# Second-order perturbation theory made rigorous with dressed annihilators: one B–Cl σ bond and three lone pairs of the molecule CH₄BCl (SMILES CBCl)

The molecule CH₄BCl (SMILES CBCl). Its heavy atoms lie in the xy plane. Bond lengths in Å: B–Cl 1.69. We keep 8 electrons in 5 localized RHF/cc-pVDZ orbitals, and freeze the other 24. Filled in the mean field: 1 = σ(B–Cl), 2 = sp(Cl), 3 = pz(Cl), 4 = p(Cl). Empty: 5 = σ*(B–Cl).

H = Σ h_pq E_pq + ½ Σ (pq|rs) (E_pq E_rs − δ_qr E_ps), where E_pq = a†_p↑ a_q↑ + a†_p↓ a_q↓. It is defined by these rounded integrals, in millihartree, with h_pq = h_qp and (pq|rs) = (qp|rs) = (rs|pq). Any others are zero.
h11 = −4150, h22 = −4105, h33 = −3649, h44 = −3695, h55 = −2716, h12 = −313, h14 = 5, h15 = 490, h24 = −1, h25 = 94, h45 = 11
(11|11) = 679, (11|22) = 409, (11|33) = 475, (11|44) = 470, (11|55) = 529, (22|22) = 636, (22|33) = 484, (22|44) = 507, (22|55) = 366, (33|33) = 497, (33|44) = 455, (33|55) = 393, (44|44) = 525, (44|55) = 387, (55|55) = 489
(12|12) = 14, (13|13) = 56, (14|14) = 48, (15|15) = 102, (23|23) = 77, (24|24) = 88, (25|25) = 33, (34|34) = 27, (35|35) = 19, (45|45) = 17
(11|12) = 19, (11|14) = −1, (11|15) = −38, (11|25) = −62, (11|45) = −2, (22|12) = 6, (22|15) = −93, (22|25) = 40, (22|45) = −2, (33|12) = 27, (33|15) = −74, (33|25) = −18, (33|45) = −2, (44|12) = 29, (44|15) = −85, (44|25) = −13, (44|45) = −2, (55|12) = 2, (55|15) = 18, (55|25) = −46, (55|45) = −1
(12|15) = −23, (12|25) = −11, (13|23) = 36, (13|35) = −18, (14|15) = −1, (14|24) = 38, (14|45) = −22, (15|25) = −11, (15|45) = 1, (23|35) = −14, (24|45) = −16

Proved bounds are rounded outwards, and the gaps between them come from the printed numbers. Means, estimates and other approximate numbers below are rounded one at a time, so a list of them can miss its exact total in the last digit, and one that shows as zero may just be small.

The aim is to bound the lowest energy E of 8 electrons from below. The plan, which follows Hastings, is to square operators that annihilate the ground state to first order in the repulsion. Write E12 for E_pq with p = 1 and q = 2, n1 = E11, T12 = E12 + E21, a1 = a_1↑ and |A|² = A†A.

## Normal order about the mean field

The mean-field determinant Φ = |22220⟩ has the energy −18281, which is worked out below. Let i and j run over its filled orbitals and a and b over its empty ones, and count holes and excited electrons by x1 = 2 − n1, x2 = 2 − n2, x3 = 2 − n3, x4 = 2 − n4 and x5 = n5. Then
H = −18281 + F + V + V† + W,
where V = ½ Σ (ia|jb) E_ai E_bj excites two electrons:
V = 51 E51² − 11 E51E52 + E51E54 + 16.5 E52² + 9.5 E53² + 8.5 E54²
W is the rest of the repulsion, written with operators X_pq (p ≤ q) that give zero on Φ: the de-excitations E_ia, the T_ij and T_ab, and δn_p, which is n_p less its value in Φ. It is Σ (pq|rs) X_pq† X_rs, with a factor ½ on each term in which neither X is a de-excitation. That leaves a one-electron operator F. It is the Fock operator, measured from Φ,
881 x1 + 848 x2 + 484 x3 + 469 x4 + 463 x5 − 250 T12 + 4 T14 − T15 − T24 + T25 − 2 T45
less the self-repulsion that W gives to a single hole or excited electron, which is ½ Σ_k (ik|kj) or ½ Σ_c (ac|cb), summed over the orbitals on its own side:
F = 482.5 x1 + 440.5 x2 + 155.5 x3 + 125 x4 + 218.5 x5 − 200.5 T12 + 3.5 T14 − T15 − T24 + T25 − 2 T45

## A trial state

H is small enough to diagonalize numerically, so we use the ground state and its energy to choose a short trial state, allowing up to seven configurations and 26 determinants in all. For an upper bound, mix these configurations, where |↑↓222⟩ means a†_1↑ a†_2↓ a†_3↑ a†_3↓ a†_4↑ a†_4↓ a†_5↑ a†_5↓ acting on the vacuum, and so on:
φ1 = |22220⟩
φ2 = |02222⟩
φ3 = |↑↓222⟩ − |↓↑222⟩
φ4 = |20222⟩
The determinant |22220⟩ has the energy −2·4150 − 2·4105 − 2·3649 − 2·3695 + 679 + 636 + 497 + 525 + 4·409 + 4·475 + 4·470 + 4·484 + 4·507 + 4·455 − 2·14 − 2·56 − 2·48 − 2·77 − 2·88 − 2·27 = −18281. By the Slater–Condon rules, the lower triangle of ⟨φi|H + 18281|φj⟩ is
φ1: 0
φ2: 102, 1944
φ3: 22, −508, 3824
φ4: 33, 14, −482, 2349
Take ψ = 50 φ1 − 3 φ2 − φ3 − φ4. Then ⟨ψ|H + 18281|ψ⟩ = −16359 and ⟨ψ|ψ⟩ = 2512, so E ≤ −18281 − 16359/2512 ≤ −18287.5.

For comparison, second-order perturbation theory lowers the energy by Σ (ia|jb)(2 (ia|jb) − (ib|ja))/(ε_a + ε_b − ε_i − ε_j). With the diagonal of the Fock matrix as ε, and one term for each set of orbitals, that is 10404/2688 + 242/2655 + 2/2276 + 1089/2622 + 361/1894 + 289/1864 ≈ 4.7. It is an estimate, and not a bound in either direction.

## Dropping the rest of the repulsion

W gives zero on Φ, so dropping it costs nothing at first order. But it has to be nonnegative, and the factor ½, or the rounding of the integrals, can spoil that. Here T14² has the coefficient 24, |E45|² has 17 and each of their cross terms −22, whose square is more than the product. Add a little of some |X|², and pay for that out of F, using |E_ia|² ≤ x_i + x_a, δn_p² ≤ 2 x_p, and T_pq² ≤ 2 x_p + 2 x_q for two filled or two empty orbitals. Where W has some to spare, it can give to F instead, because an integer q has q² ≥ ±q. We tune these amounts numerically for the best bound, together with the weights of the squares in the next section.

Since the δn add up to zero, δn5 can be eliminated, and an exact Cholesky factorization of the coefficients then shows that
W + 20 δn2² + 19 δn5² + 7 T12² + T14² + 10|E15|² + 14|E25|² + 5|E45|² − 15 δn1² − 12 δn4² ≥ 0.
The terms after W are at most 11 x1 + 68 x2 − 5 x4 + 67 x5, which comes out of F.

## Dressing the annihilators

To first order the ground state is (1 − ½ Σ t_iajb E_ai E_bj) Φ, for some amplitudes t. To that order it is annihilated by a_a + θ_a and by a_i† + θ_i, where
θ_a = Σ t_iajb a_i E_bj (summed over i, j, b) and θ_i = −Σ t_iajb a_a† E_bj (summed over a, j, b).
Square each of these with a weight w_p, and add its partner w_p |θ_p†|², and the same for spin down. The squares contain w_p x_p, which comes out of F. Their cross terms add up to exactly V + V† if
t_iajb = (ia|jb)/(w_i + w_a + w_j + w_b).
What remains is the anticommutator w_p (θ†θ + θθ†), in which the partner has cancelled the terms with six fermion operators. To bound it, expand θ = Σ c_m m, where each m is a different product of three operators that create holes or excited electrons. Each m†m + mm† is at most 1. If m and m′ have no factor in common, m† anticommutes with m′. If they share one or two factors, their cross terms are at most ½ |c c′| or |c c′| times the number of holes and excited electrons in the spin orbitals that they don't share.

The constants add up to the second-order formula with w_a in place of ε_a and −w_i in place of ε_i, so the weights should be as large as F allows. Its coefficients of x, after paying for W, are (471.5, 372.5, 155.5, 130, 151.5). There are as many holes as excited electrons, so a chemical potential can move any amount from one side to the other. Only the sums w_i + w_a matter, and the tightest limit is about w4 + w5 ≤ 281.5. It can be worth exceeding a limit, but then the leftover one-electron operator goes negative, and that is paid for below. To avoid that, some must also be kept back for the cross terms, and a term b T_pq between two filled or two empty orbitals needs the amounts kept back from them to have a product of about b² or more. We alternate between tuning and adjusting what is kept back for the cross terms, and stop after three adjustments. Tuning the weights numerically, together with the changes to W, gives
w1 = 358, w2 = 110, w3 = 196, w4 = 110, w5 = 110
The second-order formula then gives 10404/936 + 242/688 + 2/688 + 1089/440 + 361/612 + 289/440 ≈ 15.2.
With Σ for the sum over the two spins, and rounding up,
θ1 = −(102/936) a5†E51 + (11/688) a5†E52 − (1/688) a5†E54
358 Σ (θ1†θ1 + θ1θ1†) ≤ 8.7 + 0.7 x1 + 0.7 x2 + 0.1 x4
θ2 = (11/688) a5†E51 − (33/440) a5†E52
110 Σ (θ2†θ2 + θ2θ2†) ≤ 1.3 + 0.2 x1 + 0.2 x2
θ3 = −(19/612) a5†E53
196 Σ (θ3†θ3 + θ3θ3†) ≤ 0.4
θ4 = −(1/688) a5†E51 − (17/440) a5†E54
110 Σ (θ4†θ4 + θ4θ4†) ≤ 0.4 + 0.1 x1 + 0.1 x4
θ5 = (102/936) a1E51 − (11/688) a1E52 + (1/688) a1E54 − (11/688) a2E51 + (33/440) a2E52 + (19/612) a3E53 + (1/688) a4E51 + (17/440) a4E54
110 Σ (θ5†θ5 + θ5θ5†) ≤ 4.6 + 2.7 x1 + 2.4 x2 + 0.9 x3 + 1.2 x4

Subtracting all this leaves the one-electron operator
109.8 x1 + 259.2 x2 − 41.4 x3 + 18.6 x4 + 41.5 x5 − 200.5 T12 + 3.5 T14 − T15 − T24 + T25 − 2 T45
It is zero in Φ. Filling the lowest eigenvectors of its matrix, with their eigenvalues bounded in exact arithmetic, shows that it is never below −0.6. Hence
E ≥ −18281 − 8.7 − 1.3 − 0.4 − 0.4 − 4.6 − 0.6 = −18297

The lower bound is at most 9.5 below the upper bound. Evaluating each nonnegative part in ψ shows where that slack lies.

| part | slack |
| --- | --- |
| the squares of the dressed operators | 4.8 |
| their partners | 0.1 |
| the bounds on the anticommutators | 0.3 |
| the dropped W, and the bounds on the terms added to it | 3.3 |
| the leftover one-electron operator | 1.0 |

We also tried keeping parts of |E15|² and |E25|² back from W and dressing them too, but tuning showed that little or nothing is worth keeping, so we stay with the simpler proof. For such a try we roughly estimate each de-excitation's gain, and take up to four, in the order of their orbitals, from those whose estimates are over 8% of the largest.

## Result

So −18297.0 ≤ E ≤ −18287.5 is proved for this Hamiltonian. The window is 9.5 millihartree wide, against the 6.5 by which the upper bound lies below the mean-field determinant. Diagonalizing in floating point gives E ≈ −18288.0, which isn't part of the proof.